H in a cavity of radius 20 and in an electric field of 0.0015, m = 2: a lower bound from the local energy, built term by term

An electron moves at distance r from a nucleus of charge 1 fixed at the origin. An electric field of 0.0015 is parallel to z. A hard wall confines it to r ≤ 20. E is the lowest level with angular momentum 2 about the z axis. In atomic units
  H = −∇²/2 + V, with V = 3z/2000 − 1/r.
A large variational calculation gives E ≈ −0.0549205 (computed). The task is to prove a lower bound without a basis set.

The configurations are |z| ≤ r with r ≤ 20. The lowest state is unique and has no nodes beyond those that its symmetry forces, so it is χ times a function of r and z, where χ = (x + iy)². As ∇²χ = 0, ∇²(χf) = χΔf, where Δf = ∇²f + 2∇χ·∇f/χ. Then
  |∇r|² = 1, |∇z|² = 1, ∇r·∇z = z/r, Δr = 6/r, Δz = 0.

The local energy of φ = χ exp(−S) is
  W = Hφ/φ = V + ΔS/2 − |∇S|²/2.
For any state ψ of this form, integration by parts gives ⟨ψ|H − W|ψ⟩ = ∫|∇ψ − ψ∇φ/φ|²/2 ≥ 0, so E ≥ inf W (Barta's inequality). Here S must be finite inside the region. It may have cusps, but no kink across a surface, which would add a delta function to W. W is concave in the coefficients of S, so optimizing them is a convex problem with one constraint for each configuration, and only a few constraints are active. Adding a multiple of f to S changes W at the rate Δf/2 − ∇S·∇f. It can raise the best bound by at most its coefficient times the sum of these rates, weighted by the active constraints' Lagrange multipliers. Limits are for ε → 0⁺. Where W diverges, the constraint is that its leading coefficient is not negative, and the rates are those of that coefficient. The rates use the printed coefficients. Multipliers and optimized values are only computed. The multipliers add up to 1, apart from those where W diverges, and negligible ones are left out. “Proved” means that W ≥ the bound, with its denominators cleared, was verified rigorously for all configurations by Bernstein subdivision. Proved bounds are rounded down, and the gaps and their percentages come from the bounds and E as printed.

Start with S = αr + βz + γ ln(20 − r), for which
  W = (3α − 1)/r − β²/2 + 3z/2000 − 3γ/(r(20 − r)) − γ/(2(20 − r)²) − (α − γ/(20 − r))²/2 − βz(α − γ/(20 − r))/r.
With γ = −0.4, β = 0.053 and α = 0.322, E ≥ −0.0632 is proved, which leaves a gap of 0.0083 to the computed E.
At the optimum, the active constraints are:
  (1) r = 16.4, z = −16.4 (along −z): multiplier 0.52
  (2) r = 4.9, z = 4.9 (along +z): multiplier 0.48
Constraint (1) lies on z = −r, where
  W = (3α − 1)/r − 3r/2000 − 3γ/(r(20 − r)) − γ/(2(20 − r)²) − (α − β − γ/(20 − r))²/2.

Each new term comes from a scan of simple ones, with constants sized from the variational wave function. Every candidate in turn is added, with all the coefficients roughly optimized, and one is picked by how much of the gap it closes, with a penalty for a long Δf. The other candidates shown are sampled afterwards, favouring those that gain, but leaving out any that beat it or nearly tie. Pairs of the candidates shown are tried too, though some may be skipped. A pair is kept only if it looks clearly better than those tried that include the term picked and have no tiny coefficient. The search also tries dropping a term that it added earlier, or changing any constant in it. These tries are reported only when they are adopted.

Round 1. About 50 candidates are tried for a term δf, including these:
  f = ln(30 + r − z), Δf = 6/(r(30 + r − z)) − 2/(30 + r − z)² + 2z/(r(30 + r − z)²).
  f = z³, Δf = 6z.
  f = z²/r, Δf = 2/r − 8z²/r³.
  f = ln(3 + r − z), Δf = 6/(r(3 + r − z)) − 2/(3 + r − z)² + 2z/(r(3 + r − z)²).
  f = z³/r², Δf = 6z/r² − 18z³/r⁴.
With all the coefficients optimized again:
  f | rates at (1), (2) | weighted sum | best δ | bound
  ln(30 + r − z) | −0.0097, 0.020 | 0.0046 | 2.5 | −0.0565
  z³ | 260, −14 | 130 | 0.000038 | −0.0617
  z²/r | −0.56, −1.0 | −0.77 | −0.0094 | −0.0594
  ln(3 + r − z) | −0.018, 0.20 | 0.087 | 0.26 | −0.0570
  z³/r² | 0.75, −1.6 | −0.38 | −0.0033 | −0.0620
Keep ln(30 + r − z), so that S = αr + βz + γ ln(20 − r) + δ ln(30 + r − z).
With δ = 2.5, γ = −0.45, β = 0.105 and α = 0.235, E ≥ −0.05657 is proved, which leaves a gap of 0.0016.
At the optimum, the active constraints are:
  (1) r = 15, z = −2.5 (at 100° to +z): multiplier 0.55
  (2) r = 5.6, z = −0.4 (at 94° to +z): multiplier 0.45

Round 2. About 45 candidates are tried for a term ηf, including these:
  f = r²z, Δf = 18z.
  f = r³, Δf = 24r.
  f = ln(3 + r − z).
  f = z²/(30 + r)², Δf = 2/(30 + r)² − 20z²/(r(30 + r)³) + 6z²/(30 + r)⁴.
  f = z²/(100 + r²), Δf = 2/(100 + r²) − 22z²/(100 + r²)² + 8r²z²/(100 + r²)³.
  f = rz², Δf = 2r + 10z²/r.
With all the coefficients optimized again:
  f | rates at (1), (2) | weighted sum | best η | bound
  r²z | 7.5, −2.5 | 3 | 0.000036 | −0.05645
  r³ | −69, 36 | −22 | −0.000061 | −0.05568
  ln(3 + r − z) | −0.012, 0.011 | −0.0017 | −0.030 | −0.05647
  z²/(30 + r)² | 0.00048, 0.00079 | 0.00062 | 0.78 | −0.05608
  z²/(100 + r²) | 0.0031, 0.0076 | 0.0051 | 0.092 | −0.05606
  rz² | 14, 5.7 | 10 | 0.000023 | −0.05628
Keep r³, so that S = αr + βz + γ ln(20 − r) + δ ln(30 + r − z) + ηr³.
With η = −0.00006, δ = 1.7, γ = −0.86, β = 0.083 and α = 0.2357, E ≥ −0.0557 is proved, which leaves a gap of 0.00078.
At the optimum, the active constraints are:
  (1) r = 6.7, z = 0.5 (at 86° to +z): multiplier 0.57
  (2) r = 13, z = −5.7 (at 116° to +z): multiplier 0.41
  (3) r = 18.2, z = 11.1 (at 52° to +z): multiplier 0.02

Round 3. About 45 candidates are tried for a term ζf, including these:
  f = z²/(30 + r²), Δf = 2/(30 + r²) − 22z²/(30 + r²)² + 8r²z²/(30 + r²)³.
  f = z³.
  f = z/(30 + r)², Δf = 6z/(30 + r)⁴ − 16z/(r(30 + r)³).
One more from the sample is left out, because its weighted sum of rates is unreliable.
With all the coefficients optimized again:
  f | rates at (1), (2), (3) | weighted sum | best ζ | bound
  z²/(30 + r²) | 0.012, −0.00028, −0.0078 | 0.0066 | 0.031 | −0.05550
  z³ | 1.5, −6.3, −140 | −4.5 | −0.0000051 | −0.05566
  z/(30 + r)² | −0.000050, 0.000050, −0.000094 | −0.0000099 | −18 | −0.05555
Keep z²/(30 + r²), so that S = αr + βz + γ ln(20 − r) + δ ln(30 + r − z) + ηr³ + ζz²/(30 + r²).
With ζ = 0.03, η = −0.00005, δ = 2.03, γ = −0.82, β = 0.0919 and α = 0.2277, E ≥ −0.05552 is proved, which leaves a gap of 0.00060.

So far, S = 0.2277r + 0.0919z − 0.82 ln(20 − r) + 2.03 ln(30 + r − z) − 0.00005r³ + 0.03z²/(30 + r²)
gives E ≥ −0.05552. The gap is 7.2% of the first one. Optimized, all the terms give −0.05550, and leaving out one that was added earlier would give:
  without ln(30 + r − z): −0.05672
  without r³: −0.05624

The search went further. Those steps are left out, as each gained little or was not proved, but they did lead to a better bound. The best one proved is E ≥ −0.05544, which leaves a gap of 0.00052, and comes from
  S = 0.249r + 0.0827z − 0.795 ln(20 − r) + 1.36 ln(30 + r − z) − 0.000056r³ + 0.02z²/(30 + r²) − 1.1z/(100 + r²).